Two bosons in a double well, in one dimension

Two bosons (ħ = m = 1) move in the continuum on the whole line, in the potential v(x) = −3 exp(−(x + 1.25)²) − 3 exp(−(x − 1.25)²). They have the Gaussian repulsion w(r) = 0.5 exp(−4r²). E is the lowest level, and E′ the second level.

Bounds, including those on v, orbital energies and Onsager's cost, are rounded outwards (lower ones down, upper ones up). Gaps come from the printed numbers.

Cutting the line at ±6 with Neumann conditions can only lower E, and v ≥ −0.001 outside. With one or two particles out there, their repulsion dropped and the rest bounded as below, the energy is at least −2.128 − 0.001 = −2.129 or −2 × 0.001 = −0.002. So a lower bound for |x| < 6 holds on the whole line, up to −2.129.

Inside the cuts, orbitals 1 to 3 have energies of at least −2.1272, −1.8928, −0.6214. Dropping w gives E ≥ −2 × 2.1272 = −4.2544.

Onsager: w is positive definite, so the two particles with countercharges 0.5 and 0.5 at −1.25 and 1.25 have energy ≥ 0, self-terms included. In place of their repulsion, v gains 0.5w(|x + 1.25|) + 0.5w(|x − 1.25|), at a cost of ½(2 + 0.5² + 0.5²)w(0) + 0.25w(2.5) ≤ 0.626. The new levels inside the cuts give E ≥ −2 × 2.004 − 0.626 = −4.634, worse than dropping w.

A preliminary trial state gives E ≤ −4.17. Bazley's inequality w ≥ P[P(w + c)⁻¹P]⁻¹P − c holds for any projection P and shift c > 0. If P keeps the orbital products with energy under the cutoff −4.17 + c, all others stay at or above −4.17, and a finite matrix gives the bound. For the orbitals (1,1) alone, ⟨w⟩ ≈ 0.104 would become 1/2.784 − 0.3 ≈ 0.059 at c = 0.3. The cutoff −3.87 keeps (1,1) and (1,2), where 1/(w + 0.3) ≈ [[2.784, 0], [0, 2.283]]. From unrounded entries and orbital energies, H becomes [[−4.1951, 0], [0, −3.8818]], which gives −4.196. The best trial state's main configurations in the first eight orbitals have these uncertified weights.
orbitals | energy | in that matrix's lowest state | in the best trial state
(1,1) | −2 × 2.1272 = −4.2544 | 1.0000 | 0.9630
(2,2) | −2 × 1.8928 = −3.7856 | left out | 0.0362
all others | – | under 0.0005 | 0.0008

Rayleigh–Ritz with walls at ±6 gives upper bounds, and gaps are relative to w's effect, 0.0816.
c | cutoff | Neumann states | lower | upper | gap | time
0.3 | −3.87 | 2 | −4.196 | −4.150 | 56% | 50 ms
2 | −2.17 | 6 | −4.1756 | −4.1706 | 6.1% | 40 ms
3 | −1.17 | 15 | −4.1742 | −4.1717 | 3.1% | 40 ms
5 | 0.83 | 37 | −4.1733 | −4.1722 | 1.3% | 50 ms
10 | 5.83 | 99 | −4.17289 | −4.17265 | 0.29% | 60 ms
30 | 25.83 | 341 | −4.1728124 | −4.1728069 | 0.0067% | 0.20 s
So −4.1728124 ≤ E ≤ −4.1728069. Removing one particle leaves one particle in [−2.12716, −2.12715], costing 2.0456469 to 2.0456624.

The same method encloses the other states.
state | bound without w (inside the cuts) | main orbitals and weight | lower | upper | minus E
second level | −4.0200 | (1,2), over 99% | −3.826774 | −3.826754 | [0.3460329, 0.3460584]
third level | −3.7856 | (2,2), 96% | −3.657446 | −3.657431 | [0.5153609, 0.5153814]

Other repulsions give:
w | E | E′ − E
0.05 exp(−4r²) | [−4.24419, −4.24418] | [0.24428, 0.24430]
0.125 exp(−4r²) | [−4.22991, −4.22990] | [0.25975, 0.25977]
0.25 exp(−4r²) | [−4.20837, −4.20835] | [0.28700, 0.28704]
0.75 exp(−4r²) | [−4.14544, −4.14543] | [0.40908, 0.40913]